Confining the equilibrium size of ³Σ⁺ in two electrons on charges 2 and 1/2

Two electrons move in the continuum around fixed point charges: X(1) and X(2) are a distance R apart. In atomic units Ĥ = h₁ + h₂ + 1/r₁₂ + C/R, with h = −∇²/2 − 2/r_X(1) − (1/2)/r_X(2). Here C/R is the centres' exact repulsion, so C is 1. The point group is C∞v, of whose rotations about the z axis only multiples of 45° are used to sort the states. E(R) is the lowest level in ³Σ⁺ (totally symmetric). Where is its minimum?

Bounds are rounded outwards (lower ones down, upper ones up), and each chord's constant term comes from its rounded slope. Gaps and the percentage come from the printed numbers, and the gaps are rounded up.

At each size, h is replaced by certified lower bounds on its levels, and 1/r₁₂ by the smaller (Q r₁₂ Q)⁻¹ on a set Q of orbital pairs. That is Bazley's lower bound on E, and it also gives a ρ below the next level. A normalized ψ of K correlated Gaussians gives the upper bound λ, with residual r = (Ĥ − λ)ψ. For a shift c that makes Ĥ + c positive, (Ĥ − E)(Ĥ − ρ)/(Ĥ + c) ≥ 0. This weighted form of Temple's inequality puts E within the gap μ(ρ + c)/(ρ − λ) of λ, for a certified μ ≥ ⟨r|(Ĥ + c)⁻¹|r⟩, rounded up far enough to cover the rounding of λ. An uncertified scan with a small basis locates the well and guides the choice of sizes. At R = 3.85, where ρ = −2.112 and c = 9.541:

K | λ | weighted gap
8 | −2.234 | 0.0115·7.429/0.122 ≤ 0.701
16 | −2.2421 | 0.00322·7.429/0.1301 ≤ 0.1839
32 | −2.2436 | 0.000457·7.429/0.1316 ≤ 0.0258
64 | −2.24388 | 3.81×10⁻⁵·7.429/0.13188 ≤ 0.00215
128 | −2.243901 | 4.61×10⁻⁶·7.429/0.131901 ≤ 0.000260
256 | −2.2439033 | 7.62×10⁻⁷·7.429/0.1319033 ≤ 0.0000430

The well's lowest upper bound is U = −2.2439033, at R = 3.85. Other sizes, each with its own c, can do with fewer Gaussians where they lie well above that:

R | Bazley | ρ | K | λ | weighted gap | best lower bound L | seconds
0.7 | −1.5644 | −1.534 | 8 | −1.551 | 0.0107·7.638/0.017 ≤ 4.808 | −1.5644 | 17
1.4 | −2.0469 | −1.940 | 8 | −2.027 | 0.0279·7.346/0.087 ≤ 2.356 | −2.0469 | 14
2.1 | −2.1840 | −2.035 | 16 | −2.1782 | 0.00608·7.289/0.1432 ≤ 0.3095 | −2.1840 | 15
2.6 | −2.2221 | −2.069 | 32 | −2.2198 | 0.000568·7.347/0.1508 ≤ 0.0277 | −2.2221 | 14
3 | −2.2368 | −2.086 | 128 | −2.235059 | 4.83×10⁻⁶·7.381/0.149059 ≤ 0.000240 | −2.235299 | 23
3.28 | −2.2421 | −2.097 | 128 | −2.240476 | 4.38×10⁻⁶·7.399/0.143476 ≤ 0.000226 | −2.240702 | 20
3.47 | −2.2441 | −2.102 | 256 | −2.2425351 | 9.10×10⁻⁷·7.41/0.1405351 ≤ 0.0000480 | −2.2425831 | 40
3.59 | −2.2448 | −2.105 | 256 | −2.2433118 | 7.70×10⁻⁷·7.417/0.1383118 ≤ 0.0000413 | −2.2433531 | 36
3.67 | −2.2452 | −2.108 | 256 | −2.2436395 | 8.23×10⁻⁷·7.42/0.1356395 ≤ 0.0000451 | −2.2436846 | 37
3.72 | −2.2452 | −2.109 | 256 | −2.2437750 | 6.65×10⁻⁷·7.423/0.1347750 ≤ 0.0000367 | −2.2438117 | 43
3.75 | −2.2453 | −2.110 | 256 | −2.2438323 | 8.10×10⁻⁷·7.424/0.1338323 ≤ 0.0000450 | −2.2438773 | 39
3.85 | −2.2453 | −2.112 | 256 | −2.2439033 | 7.62×10⁻⁷·7.429/0.1319033 ≤ 0.0000430 | −2.2439463 | 43
3.94 | −2.2453 | −2.114 | 256 | −2.2438231 | 1.02×10⁻⁶·7.433/0.1298231 ≤ 0.0000584 | −2.2438815 | 50
3.97 | −2.2452 | −2.115 | 256 | −2.2437689 | 8.30×10⁻⁷·7.434/0.1287689 ≤ 0.0000480 | −2.2438169 | 43
4.025 | −2.2451 | −2.116 | 256 | −2.2436363 | 7.81×10⁻⁷·7.436/0.1276363 ≤ 0.0000456 | −2.2436819 | 37
4.11 | −2.2447 | −2.117 | 256 | −2.2433526 | 8.70×10⁻⁷·7.44/0.1263526 ≤ 0.0000513 | −2.2434039 | 39
4.25 | −2.2440 | −2.120 | 256 | −2.2427011 | 9.48×10⁻⁷·7.445/0.1227011 ≤ 0.0000576 | −2.2427587 | 39
4.45 | −2.2429 | −2.124 | 128 | −2.241438 | 4.43×10⁻⁶·7.452/0.117438 ≤ 0.000282 | −2.241720 | 21
4.75 | −2.2406 | −2.129 | 128 | −2.238995 | 4.40×10⁻⁶·7.461/0.109995 ≤ 0.000299 | −2.239294 | 20
5.25 | −2.2353 | −2.136 | 128 | −2.234004 | 3.52×10⁻⁶·7.474/0.098004 ≤ 0.000269 | −2.234273 | 18
6 | −2.2275 | −2.146 | 32 | −2.2253 | 0.000446·7.488/0.0793 ≤ 0.0422 | −2.2275 | 13
7.1 | −2.2142 | −2.155 | 16 | −2.2112 | 0.00401·7.505/0.0562 ≤ 0.5355 | −2.2142 | 22
8.5 | −2.2007 | −2.183 | 16 | −2.1975 | 0.00418·7.5/0.0145 ≤ 2.1621 | −2.2007 | 19
10.5 | −2.1865 | −2.183 | 16 | −2.1831 | 0.00417·7.522/0.0001 ≤ 313.6674 | −2.1865 | 22
13 | −2.1808 | −2.168 | 8 | −2.1745 | 0.00266·7.556/0.0065 ≤ 3.0922 | −2.1808 | 10
16.5 | −2.1795 | −2.160 | 8 | −2.1738 | 0.00259·7.58/0.0138 ≤ 1.4227 | −2.1795 | 10

Scaling lengths by R turns R²Ĥ into a kinetic energy plus R times a fixed potential, so R²E is concave and lies above its chords. Between sizes a and b, R²(E − U) is therefore at least its own chord less |U|(R − a)(b − R). Give each size with L > U the reach w = R√((L − U)/|U|), rounded down. By Cauchy–Schwarz, E stays above U between two sizes whose reaches add up to more than the step between them:

R | L − U | w | w + next w, against the step
0.7 | 0.6795033 | 0.385 | 0.799 > 0.7
1.4 | 0.1970033 | 0.414 | 0.757 > 0.7
2.1 | 0.0599033 | 0.343 | 0.599 > 0.5
2.6 | 0.0218033 | 0.256 | 0.441 > 0.4
3 | 0.0086043 | 0.185 | 0.308 > 0.28
3.28 | 0.0032013 | 0.123 | 0.2071 > 0.19
3.47 | 0.0013202 | 0.0841 | 0.1403 > 0.12
3.59 | 0.0005502 | 0.0562 | 0.0924 > 0.08
3.67 | 0.0002187 | 0.0362 | 0.0599 > 0.05
3.72 | 0.0000916 | 0.0237 | 0.0364 > 0.03
3.75 | 0.0000260 | 0.0127 | —
3.85 | −0.0000430 | no reach | —
3.94 | 0.0000218 | 0.0122 | 0.0368 > 0.03
3.97 | 0.0000864 | 0.0246 | 0.0645 > 0.055
4.025 | 0.0002214 | 0.0399 | 0.1012 > 0.085
4.11 | 0.0004994 | 0.0613 | 0.1572 > 0.14
4.25 | 0.0011446 | 0.0959 | 0.2339 > 0.2
4.45 | 0.0021833 | 0.138 | 0.353 > 0.3
4.75 | 0.0046093 | 0.215 | 0.558 > 0.5
5.25 | 0.0096303 | 0.343 | 0.855 > 0.75
6 | 0.0164033 | 0.512 | 1.328 > 1.1
7.1 | 0.0297033 | 0.816 | 1.986 > 1.4
8.5 | 0.0432033 | 1.17 | 2.84 > 2
10.5 | 0.0574033 | 1.67 | 3.85 > 2.5
13 | 0.0631033 | 2.18 | 4.97 > 3.5
16.5 | 0.0644033 | 2.79 | —

For small R, uniting the centres and dropping the electrons' repulsion (1s 2s, charge 5/2) gives E ≥ −3.90625 + 1/R, which is at least −2.24 up to R = 0.6. Its reach there is 0.025, and 0.41 > 0.1 joins it to R = 0.7. Over R ≤ 16.5, then, E is lowest between R = 3.75 and 3.94 (±2.5%), which proves a local minimum. The chords there, rounded down to R²E ≥ 32.4343320 − 17.0636951R and 33.9953900 − 17.4691647R, keep E above −2.244302 and −2.244214, so that minimum is in [−2.244302, −2.2439033]. Reaching R = 16.5 from there costs at least 0.0644033. Bazley's bounds alone first exceed U at R = 3.28 and 4.45, going outwards.